Li₃H⁹⁺ as a rectangle: a lower bound from the local energy, built term by term

An electron moves around these fixed nuclei, with positions (x, y, z) in bohr:
  1: charge 1 at (0.461, 0.329, 0)
  2: charge 3 at (0.461, −0.171, 0)
  3: charge 3 at (−0.239, 0.329, 0)
  4: charge 3 at (−0.239, −0.171, 0)
E is the ground-state energy. In atomic units, without the constant repulsion between the nuclei, H = −∇²/2 + V, where V is the sum over the nuclei of −(charge)/(distance from the nucleus). Write Δ for ∇².
A variational calculation with many Gaussians gives E ≈ −17.112 (computed). The task is to prove a lower bound without a basis set.

Terms that are alike share a coefficient, and are written as sums:
  Σ is over all the nuclei
  Σ_A is over nucleus 1
  Σ_B is over nucleus 2
  Σ_C is over nucleus 3
  Σ_D is over nucleus 4
  Σ_L is over the pair (3, 4), 0.50 apart
  Σ_N is over the pair (2, 4), 0.70 apart
  Σ_O is over the pair (1, 4), 0.86 apart
  Σ_P is over the pair (2, 3), 0.86 apart
Inside a sum, a is the electron's distance from the first nucleus and b from the second. So |∇a| = 1 and Δa = 2/a, and c = ∇a·∇b is the cosine of the angle between the directions to the two nuclei. Also r² = x² + y² + z².

The local energy of φ = exp(−S) is
  W = Hφ/φ = V + ΔS/2 − |∇S|²/2.
For any state ψ, integration by parts gives ⟨ψ|H − W|ψ⟩ = ∫|∇ψ − ψ∇φ/φ|²/2 ≥ 0, so E ≥ inf W (Barta's inequality). Here S must be finite inside the region. It may have cusps, but no kink across a surface, which would add a delta function to W. W is concave in the coefficients of S, so optimizing them is a convex problem with one constraint for each configuration, and only a few constraints are active. Adding a multiple of f to S changes W at the rate Δf/2 − ∇S·∇f. It can raise the best bound by at most its coefficient times the sum of these rates, weighted by the active constraints' Lagrange multipliers. Limits are for ε → 0⁺. Where W diverges, the constraint is that its leading coefficient is not negative, and the rates are those of that coefficient. The rates use the printed coefficients. Multipliers and optimized values are only computed. The multipliers add up to 1, apart from those where W diverges, and negligible ones are left out. “Proved” means that W ≥ the bound was verified for all configurations by interval arithmetic on boxes, with 1/r as a coordinate far away, and with each pole bounded through its coefficient. Proved bounds are rounded down, and the gaps and their percentages come from the bounds and E as printed.

Start with S = α Σ_A(a) + β Σ_B(a) + γ Σ_C(a) + δ Σ_D(a), a product of orbitals on all the nuclei. W's poles at the nuclei must not be negative, so α ≥ 1, β ≥ 3, γ ≥ 3 and δ ≥ 3. But far away all the ∇a are parallel, so |∇S|² tends to at least 100, and the best bound is only −50. S needs each cusp only near its own nucleus.

Each new term comes from a scan of simple ones, with additive constants sized from the variational calculation. Every candidate in turn is added, with all the coefficients roughly optimized, and one is picked by how close its bound comes to the computed E, with a penalty for a long formula. The other candidates shown are sampled afterwards, favouring those that gain, but leaving out any that beat it or nearly tie. Pairs of the candidates shown are tried too, though some may be skipped. A pair is kept only if it looks clearly better than those tried that include the term picked and have no tiny coefficient. The search also tries dropping a term that it added earlier. These tries are reported only when they are adopted.

Round 1. About 440 candidates are tried for a term ηf, including these:
  f = ln(Σ_A(exp(−1.5a)) + Σ_B(exp(−1.5a)) + 1.5 Σ_C(exp(−1.5a)) + Σ_D(exp(−1.5a))).
  f = ln(Σ_A(exp(−3a)) + 0.7 Σ_B(exp(−3a)) + Σ_C(exp(−3a)) + Σ_D(exp(−3a))).
  f = Σ_L(a/(a + b)), Δf = Σ_L(2/(a(a + b)) − 2(2 + c)/(a + b)² − 2a/(b(a + b)²) + 4a(1 + c)/(a + b)³).
  f = ln(0.2 Σ_A(exp(−2.5a)) + Σ_B(exp(−2.5a)) + Σ_C(exp(−2.5a)) + Σ_D(exp(−2.5a))).
  f = ln(Σ_A(exp(−6a)) + Σ_B(exp(−6a)) + Σ_C(exp(−6a)) + 1.5 Σ_D(exp(−6a))).
  f = Σ_O(a/(a + b)), Δf = Σ_O(2/(a(a + b)) − 2(2 + c)/(a + b)² − 2a/(b(a + b)²) + 4a(1 + c)/(a + b)³).
With all the coefficients optimized again:
  f | best η | bound
  ln(Σ_A(exp(−1.5a)) + Σ_B(exp(−1.5a)) + 1.5 Σ_C(exp(−1.5a)) + Σ_D(exp(−1.5a))) | −5.1 | −18.4
  ln(Σ_A(exp(−3a)) + 0.7 Σ_B(exp(−3a)) + Σ_C(exp(−3a)) + Σ_D(exp(−3a))) | −1.3 | −18.2
  Σ_L(a/(a + b)) | no gain (meaning under about 1% of what is left to gain)
  ln(0.2 Σ_A(exp(−2.5a)) + Σ_B(exp(−2.5a)) + Σ_C(exp(−2.5a)) + Σ_D(exp(−2.5a))) | −1.6 | −17.7
  ln(Σ_A(exp(−6a)) + Σ_B(exp(−6a)) + Σ_C(exp(−6a)) + 1.5 Σ_D(exp(−6a))) | −0.40 | −19.4
  Σ_O(a/(a + b)) | no gain
Keep ln(0.2 Σ_A(exp(−2.5a)) + Σ_B(exp(−2.5a)) + Σ_C(exp(−2.5a)) + Σ_D(exp(−2.5a))), so that S = α Σ_A(a) + β Σ_B(a) + γ Σ_C(a) + δ Σ_D(a) + η ln(0.2 Σ_A(exp(−2.5a)) + Σ_B(exp(−2.5a)) + Σ_C(exp(−2.5a)) + Σ_D(exp(−2.5a))).
With η = −1.58, δ = 0.48, γ = 0.4, β = 0.18 and α = −0.005, E ≥ −17.73 is proved, which leaves a gap of 0.62 to the computed E.
At the optimum, the active constraints are:
  (1) (−0.06, 0.03, 0.25), 0.37 from nucleus 4: multiplier 0.61
  (2) (−0.29, −0.32, 0), 0.16 from nucleus 4: multiplier 0.21
  (3) (−0.23, 0.47, 0), 0.14 from nucleus 3: multiplier 0.16
  (4) (0.58, −0.19, 0), 0.12 from nucleus 2: multiplier 0.02

Round 2. About 410 candidates are tried for a term ζf, including these:
  f = ln(0.5 + r²), Δf = 6/(0.5 + r²) − 4r²/(0.5 + r²)².
  f = Σ_N(ln(0.5 + (a − b)²)), Δf = Σ_N(4(a − b)/(a(0.5 + (a − b)²)) − 4(a − b)/(b(0.5 + (a − b)²)) + 4(1 − c)/(0.5 + (a − b)²) + 8(a − b)²(c − 1)/(0.5 + (a − b)²)²).
  f = Σ_O(b/(0.3 + a)), Δf = Σ_O(2/(b(0.3 + a)) − 2b/(a(0.3 + a)²) − 2c/(0.3 + a)² + 2b/(0.3 + a)³).
  f = Σ_L((a − b)³), Δf = Σ_L(−6a²/b + 30a + 6b²/a − 30b − 12ac + 12bc).
  f = Σ_P(ab/(0.1 + a + b)), Δf = Σ_P(2a/(b(0.1 + a + b)) + 2b/(a(0.1 + a + b)) + 2c/(0.1 + a + b) − 2a(2 + c)/(0.1 + a + b)² − 2b(2 + c)/(0.1 + a + b)² + 4ab(1 + c)/(0.1 + a + b)³).
With all the coefficients optimized again:
  f | rates at (1), (2), (3), (4) | weighted sum | best ζ | bound
  ln(0.5 + r²) | 2.4, −1.9, −3.0, −4.3 | 0.50 | 0.63 | −17.47
  Σ_N(ln(0.5 + (a − b)²)) | 3.3, −4.1, 1.6, −9.9 | 1.2 | 0.034 | −17.69
  Σ_O(b/(0.3 + a)) | 0.71, 1.2, −2.8, −2.8 | 0.18 | no gain
  Σ_L((a − b)³) | 0.29, −3.2, 4.1, 0.13 | 0.16 | no gain
  Σ_P(ab/(0.1 + a + b)) | −0.27, −1.3, 1.1, 2.0 | −0.22 | −0.38 | −17.66
Keep ln(0.5 + r²), so that S = α Σ_A(a) + β Σ_B(a) + γ Σ_C(a) + δ Σ_D(a) + η ln(0.2 Σ_A(exp(−2.5a)) + Σ_B(exp(−2.5a)) + Σ_C(exp(−2.5a)) + Σ_D(exp(−2.5a))) + ζ ln(0.5 + r²).
With ζ = 0.6, η = −1.83, δ = −0.06, γ = −0.16, β = −0.38 and α = 0, E ≥ −17.49 is proved, which leaves a gap of 0.38.
At the optimum, the active constraints are:
  (1) (−0.02, 0.26, 0.31), 0.39 from nucleus 3: multiplier 0.55
  (2) (−0.35, −0.03, 0.14), 0.23 from nucleus 4: multiplier 0.36
  (3) (−0.19, −0.31, 0), 0.15 from nucleus 4: multiplier 0.06
  (4) (0.51, −0.18, 0), 0.050 from nucleus 2: multiplier 0.03

Round 3. About 410 candidates are tried for a term κf, including these:
  f = ln(1.5 Σ_A(exp(−6a)) + Σ_B(exp(−6a)) + Σ_C(exp(−6a)) + Σ_D(exp(−6a))).
  f = Σ_O(ln(a² + b²)), Δf = Σ_O(12/(a² + b²) − 4a²/(a² + b²)² − 4b²/(a² + b²)² − 8abc/(a² + b²)²).
  f = ln(2 Σ_A(exp(−6a)) + Σ_B(exp(−6a)) + Σ_C(exp(−6a)) + Σ_D(exp(−6a))).
  f = ln(Σ(a)), for which, with m for the sum, ∇m = Σ((1)∇a), Δm = Σ(2/a) and Δf = Δm/m − |∇m|²/m².
  f = ln(Σ(1/(2 + a))), for which, with m for the sum, ∇m = Σ((−1/(2 + a)²)∇a), Δm = Σ(2/(2 + a)³ − 2/(a(2 + a)²)) and Δf = Δm/m − |∇m|²/m².
With all the coefficients optimized again:
  f | rates at (1), (2), (3), (4) | weighted sum | best κ | bound
  ln(1.5 Σ_A(exp(−6a)) + Σ_B(exp(−6a)) + Σ_C(exp(−6a)) + Σ_D(exp(−6a))) | 10, −0.53, −13, −81 | 2.1 | 0.013 | −17.46
  Σ_O(ln(a² + b²)) | −0.23, −2.2, −2.8, −5.5 | −1.3 | −0.063 | −17.42
  ln(2 Σ_A(exp(−6a)) + Σ_B(exp(−6a)) + Σ_C(exp(−6a)) + Σ_D(exp(−6a))) | 10, −0.39, −13, −78 | 2.2 | 0.010 | −17.46
  ln(Σ(a)) | −0.99, −0.78, −1.0, 3.1 | −0.79 | −0.20 | −17.36
  ln(Σ(1/(2 + a))) | 0.20, −0.014, −0.013, −1.7 | 0.053 | 4.0 | −17.39
Keep ln(Σ(a)), so that S = α Σ_A(a) + β Σ_B(a) + γ Σ_C(a) + δ Σ_D(a) + η ln(0.2 Σ_A(exp(−2.5a)) + Σ_B(exp(−2.5a)) + Σ_C(exp(−2.5a)) + Σ_D(exp(−2.5a))) + ζ ln(0.5 + r²) + κ ln(Σ(a)).
With κ = −0.2, ζ = 0.65, η = −1.85, δ = −0.01, γ = −0.1, β = −0.335 and α = 0.1, E ≥ −17.38 is proved, which leaves a gap of 0.27.

So far, S = 0.1 Σ_A(a) − 0.335 Σ_B(a) − 0.1 Σ_C(a) − 0.01 Σ_D(a) − 1.85 ln(0.2 Σ_A(exp(−2.5a)) + Σ_B(exp(−2.5a)) + Σ_C(exp(−2.5a)) + Σ_D(exp(−2.5a))) + 0.65 ln(0.5 + r²) − 0.2 ln(Σ(a))
gives E ≥ −17.38. The gap is 1.6% of the binding energy, −E.

The search went further. Those steps are left out, as each gained little or was not proved, but they did lead to a better bound. The best one proved is E ≥ −17.287, which leaves a gap of 0.18, and comes from
  S = 0.087 Σ_A(a) − 0.33 Σ_B(a) − 0.11 Σ_C(a) − 0.016 Σ_D(a) − 1.914 ln(0.2 Σ_A(exp(−2.5a)) + Σ_B(exp(−2.5a)) + Σ_C(exp(−2.5a)) + Σ_D(exp(−2.5a))) + 0.65 ln(0.5 + r²) − 0.2 ln(Σ(a)) − 0.01 Σ_N(ln(a² + b²)) + 0.02 ln(Σ_A(exp(−6a)) + 5 Σ_B(exp(−6a)) + Σ_C(exp(−6a)) + Σ_D(exp(−6a))) − 0.015xy/(0.1 + r²).